Temple and Lehmann bounds for a sum of two powers in the g wave

In the continuum in three dimensions, H = −∇² + V(r) (ħ = 1, mass ½), with V(r) = r² − 1/√r. Bound the lowest level E with ℓ = 4, using N-term polynomials in r times r⁵ e^(−2.5r) or in r² times r⁵ e^(−0.5r²) as reduced radial functions. Errors are relative to the kinetic energy.

Bounds are rounded outwards (lower ones down, upper ones up), and Temple's parameter ρ is rounded down. Errors and the gap come from the printed numbers.

Temple's bound, E ≥ ⟨H⟩ − σ²/(ρ − ⟨H⟩) with σ² = ⟨H²⟩ − ⟨H⟩², follows from (H − E)(H − ρ) ≥ 0. It needs a ρ above ⟨H⟩ and no higher than the rest of this sector's spectrum. Interval arithmetic shows V + 20/r² ≥ 887.39231 + 0.0227056896/sinh²(0.034r) − 888.099312 sech²(0.034r). That Pöschl–Teller potential, a constant plus α²s(s − 1)/sinh²(αr) − α²b(b + 1) sech²(αr) with α = 0.034, s = 4.96 and b = 876, adds −α²(b − s − 2n)² to that constant for n nodes. It therefore has its second level at 887.39231 − (0.034·869.04)² ≈ 14.346, so take ρ = 14.3. For reference, node counting gives 10.32590449 < E < 10.32590451, with a kinetic energy near 5.59. The tables give the N-term Ritz upper bound, that state's variance and Temple bound, and Lehmann's lower bound. Brackets give errors from the middle of the node count's interval.

For u = r⁵ e^(−2.5r), Hu/u = 25/r − 1/√r − 6.25 + r². ⟨1/r⟩ = 1/2 = 0.5, ⟨1/√r⟩ = 46189√5 √π/262144 ≈ 0.698327 and ⟨r²⟩ = 5.28, so ⟨H⟩ ≈ 10.83167. The square is 625/r² − 50/r^(3/2) − 311.5/r + 12.5/√r + 39.0625 + 50r − 2r^(3/2) − 12.5r² + r⁴, so ⟨H²⟩ ≈ 173.611 − 18.377 − 155.750 + 8.729 + 39.063 + 110.000 − 6.746 − 66.000 + 38.438 ≈ 122.968 and σ² ≈ 5.643. Temple subtracts 5.643/3.468 ≈ 1.627.
With u normalized and ru added, the matrices of 1, H and H² are S ≈ [[1, 2.2], [2.2, 5.28]], H ≈ [[10.8317, 23.5115], [23.5115, 58.0655]] and G ≈ [[122.968, 258.842], [258.842, 665.441]]. From the unrounded entries, Ritz's equation is λ² − 26.8319λ + 173.080 ≈ 0. Lehmann's bound, the best Temple bound in the span, is the root below ρ of det(G − ρH − λ(H − ρS)), here λ² − 37.5961λ + 267.906 ≈ 0.
N | Ritz | its σ² | its Temple bound | Lehmann
1 | 10.84 (9.2%) | 5.64 | 9.20 (20%) | 9.20 (20%)
2 | 10.79 (8.3%) | 4.67 | 9.45 (16%) | 9.55 (14%)
3 | 10.390 (1.1%) | 1.09 | 10.11 (3.9%) | 10.19 (2.4%)
4 | 10.378 (0.93%) | 1.10 | 10.09 (4.2%) | 10.20 (2.3%)
6 | 10.3294 (0.063%) | 0.130 | 10.296 (0.53%) | 10.310 (0.28%)
8 | 10.32678 (0.016%) | 0.0335 | 10.3183 (0.14%) | 10.3223 (0.064%)
At N = 8 (0.1 s), the Ritz state's innermost 1% of probability carries 7% of σ², and its outermost 1% carries 80%.

For u = r⁵ e^(−0.5r²), Hu/u = 11 − 1/√r. ⟨1/√r⟩ ≈ 0.67271195, so ⟨H⟩ ≈ 10.32728805. The square is 1/r − 22/√r + 121, so ⟨H²⟩ ≈ 0.4585160 − 14.7996628 + 121.0000000 ≈ 106.6588532 and σ² ≈ 0.005975. Temple subtracts 0.005975/3.973 ≈ 0.001504.
Adding r²u gives S ≈ [[1, 5.5], [5.5, 35.75]], H ≈ [[10.3273, 56.9683], [56.9683, 393.177]] and G ≈ [[106.659, 590.767], [590.767, 4404.7]]. From the unrounded entries, Ritz's equation is λ² − 24.6775095λ + 148.193728 ≈ 0. Lehmann's is λ² − 24.8755793λ + 150.238048 ≈ 0.
N | Ritz | its σ² | its Temple bound | Lehmann
1 | 10.32729 (0.025%) | 0.00597 | 10.32578 (0.0022%) | 10.32578 (0.0022%)
2 | 10.326011 (0.0019%) | 0.000939 | 10.32577 (0.0024%) | 10.32578 (0.0022%)
3 | 10.325923 (0.00033%) | 0.000249 | 10.325860 (0.00080%) | 10.325860 (0.00080%)
4 | 10.3259094 (0.000088%) | 0.0000884 | 10.325887 (0.00031%) | 10.325887 (0.00031%)
6 | 10.32590516 (0.000012%) | 0.0000182 | 10.3259005 (0.000072%) | 10.3259005 (0.000072%)
8 | 10.32590465 (2.7×10⁻⁶%) | 5.53×10⁻⁶ | 10.3259032 (0.000023%) | 10.3259032 (0.000023%)
At N = 8 (80 ms), the Ritz state's innermost 1% of probability carries 57% of σ², and its outermost 1% carries 13%.

With ρ = 14.3, the tables give at best 10.3259032 ≤ E ≤ 10.32590465, a gap of 0.000026%.